How small can Th²¹⁺ be?

The thorium ion Th²¹⁺ has 69 electrons and a fixed nucleus, with H = Σᵢ(−½∇ᵢ² − 90/rᵢ) + W (continuum, nonrelativistic, atomic units), where W sums 1/rᵢⱼ over 2346 pairs. What do bounds on energies prove about ⟨Σrᵢ⟩, ⟨Σrᵢ²⟩ and ⟨Σ1/rᵢ²⟩ in an exact ground state, of energy E?

Bounds are rounded outwards (lower ones down, upper ones up), as are the two percentages that pin ⟨Σ1/rᵢ²⟩. The gap and percentages come from the printed numbers.

The Hartree–Fock determinant [Xe] 4f¹⁴ 5d ²D gives E ≤ −24203. So for an observable A and any number t, a lower bound L on H + tA gives, in the ground state, t⟨A⟩ ≥ L − E ≥ L + 24203. Smearing the 69 electrons to Gaussians of width s lowers their repulsion, and their difference from a screening charge (charges q shaped like exp(−r²/a²)) has a positive Coulomb energy. Dropping that square gives Onsager's inequality W ≥ Σᵢu(rᵢ) − D, with u(r) = maxₛ[Σq erf(r/√(a² + s²))/r − 1/(√(2π)s)] and D = ΣΣqq′/√(π(a² + a′²)). That leaves independent electrons, whose lowest levels we add up. At t = 0, (q, a) = (3.3, 0.022), (13.1, 0.078), (29.9, 0.23), (22.3, 0.5) gives D ≤ 8110.62 (the unrounded sum of self-energies near 197, 878, 1551, 397 and cross terms near 602, 482, 166, 1820, 651, 1367). At a few radii, with one term for each Gaussian and the smeared electron's self-energy last, adding the terms as rounded:

r | best s | u(r) | screened charge 90 − ru
0.01 | 0.012 | 141 + 186 + 146 + 50 − 33 = 490 | 85.1
0.03 | 0.017 | 96 + 177 + 145 + 50 − 23 = 445 | 76.7
0.1 | 0.036 | 33.0 + 117.9 + 136.5 + 49.5 − 11.1 = 325.8 | 57.4
0.3 | 0.085 | 11.0 + 43.7 + 91.3 + 44.4 − 4.7 = 185.7 | 34.3
1 | 0.35 | 3.30 + 13.10 + 29.88 + 21.84 − 1.14 = 66.98 | 23.0

Lower bounds on the filled levels of −½∇² − 90/r + u are 1s² −3574.56, 2s² −636.99, 2p⁶ −618.22, 3s² −174.46, 3p⁶ −164.95, 3d¹⁰ −146.72, 4s² −57.28, 4p⁶ −52.82, 4d¹⁰ −44.38, 4f¹⁴ −32.70, 5s² −24.84, 5p⁶ −22.97, 5d −19.58, so E ≥ −16478.40 − 8110.62 ≥ −24590. That gap, 387 or 1.6% of the upper bound's size, gets divided by t, so t can't be small, while a large t distorts the atom.

The virial theorem puts the kinetic energy at T ≤ 24590. Hardy's inequality gives ⟨Σ1/rᵢ²⟩ ≤ 8T ≤ 196720. Filling oscillator shells, 2 × 1.5 + 6 × 2.5 + 12 × 3.5 + 20 × 4.5 + 29 × 5.5 = 309.5, gives ⟨Σrᵢ²⟩ ≥ 309.5²/2T ≥ 1.9. Filling hydrogenic ones gives ⟨Σ1/rᵢ⟩ ≤ 2√((2/2 + 8/8 + 18/18 + 32/32 + 9/50)T) ≤ 642, so ⟨Σrᵢ⟩ ≥ 69²/642 ≥ 7.4. Adding tA to the one-electron potential, and refitting the screening, gives, around the best t:

A | t | L | ⟨A⟩
Σ1/rᵢ² | −0.015 | −25281 | ≤ 71867
Σ1/rᵢ² | −0.03 | −26079 | ≤ 62534
Σ1/rᵢ² | −0.07 | −29089 | ≤ 69800
Σ1/rᵢ² | 0.03 | −23437 | ≥ 25533
Σ1/rᵢ² | 0.07 | −22221 | ≥ 28314
Σ1/rᵢ² | 0.15 | −20428 | ≥ 25166
Σrᵢ | 100 | −22668 | ≥ 15.3
Σrᵢ | 200 | −20957 | ≥ 16.2
Σrᵢ | 500 | −16524 | ≥ 15.3
Σrᵢ² | 150 | −23458 | ≥ 4.9
Σrᵢ² | 300 | −22622 | ≥ 5.2
Σrᵢ² | 700 | −20929 | ≥ 4.6

With the term 300r², (q, a) = (1.4, 0.015), (4.8, 0.041), (12.2, 0.096), (50.5, 0.26) gives D ≤ 9666.75 and, per electron, the lower bounds 1s² −3538.43, 2s² −600.72, 2p⁶ −582.05, 3s² −135.62, 3p⁶ −126.47, 3d¹⁰ −109.05, 4s² −2.45, 4p⁶ 1.51, 4d¹⁰ 8.47, 4f¹⁴ 16.37, 5g⁹ 68.68, so H + tA ≥ −12955.00 − 9666.75 ≥ −22622. Hence ⟨Σrᵢ²⟩ ≥ (−22622 + 24203)/300 ≥ 5.2. Compared with t = 0, this filling has 9 more in 5g, with 2 fewer in 5s, 6 fewer in 5p and 1 fewer in 5d.

With the term 200r, (q, a) = (2.2, 0.018), (9.2, 0.058), (23, 0.16), (34.2, 0.31) gives D ≤ 9590.73 and, per electron, the lower bounds 1s² −3529.49, 2s² −585.99, 2p⁶ −568.40, 3s² −112.70, 3p⁶ −104.23, 3d¹⁰ −88.39, 4s² 24.78, 4p⁶ 28.61, 4d¹⁰ 35.40, 4f¹⁴ 43.39, 5s² 90.28, 5p⁶ 92.03, 5d 94.73, so H + tA ≥ −11365.89 − 9590.73 ≥ −20957. Hence ⟨Σrᵢ⟩ ≥ (−20957 + 24203)/200 ≥ 16.2.

The term −0.03/r² lowers the effective l of s states to √(¼ − 0.06) − ½ = −0.064. Then (q, a) = (2.7, 0.018), (11, 0.067), (25, 0.19), (29.7, 0.44) gives D ≤ 8198.38 and, per electron, the lower bounds 1s² −4134.02, 2s² −695.41, 2p⁶ −633.38, 3s² −187.43, 3p⁶ −167.98, 3d¹⁰ −147.85, 4s² −60.84, 4p⁶ −53.66, 4d¹⁰ −44.70, 4f¹⁴ −32.77, 5s² −25.86, 5p⁶ −23.20, 5d −19.67, so H + tA ≥ −17880.39 − 8198.38 ≥ −26079. Hence ⟨Σ1/rᵢ²⟩ ≤ (−26079 + 24203)/(−0.03) ≤ 62534.

For comparison, per electron in the determinant's (not canonical) orbitals:

subshell | ⟨1/r²⟩ | ⟨r⟩ | ⟨r²⟩
1s | 16034 | 0.0168 | 0.000377
2s | 1816 | 0.0703 | 0.00579
2p | 607 | 0.0593 | 0.00426
3s | 425 | 0.175 | 0.0350
3p | 142 | 0.166 | 0.0319
3d | 83.3 | 0.144 | 0.0242
4s | 115 | 0.374 | 0.157
4p | 38.4 | 0.374 | 0.158
4d | 21.5 | 0.370 | 0.157
4f | 13.2 | 0.357 | 0.148
5s | 33.0 | 0.739 | 0.607
5p | 11.0 | 0.762 | 0.646
5d | 5.92 | 0.810 | 0.733
sum over all 69 | 42875 | 21.9 | 11.3

So ⟨Σ1/rᵢ²⟩, of which 1s supplies 75%, is pinned between 66% and 146% of the determinant's value. The bound on ⟨Σrᵢ⟩ reaches 74% (from T alone, 34%), and that on ⟨Σrᵢ²⟩, of which 5p supplies 34%, reaches 46% (from T alone, 17%). Neither gets an upper bound, since for t < 0 the energy is unbounded below.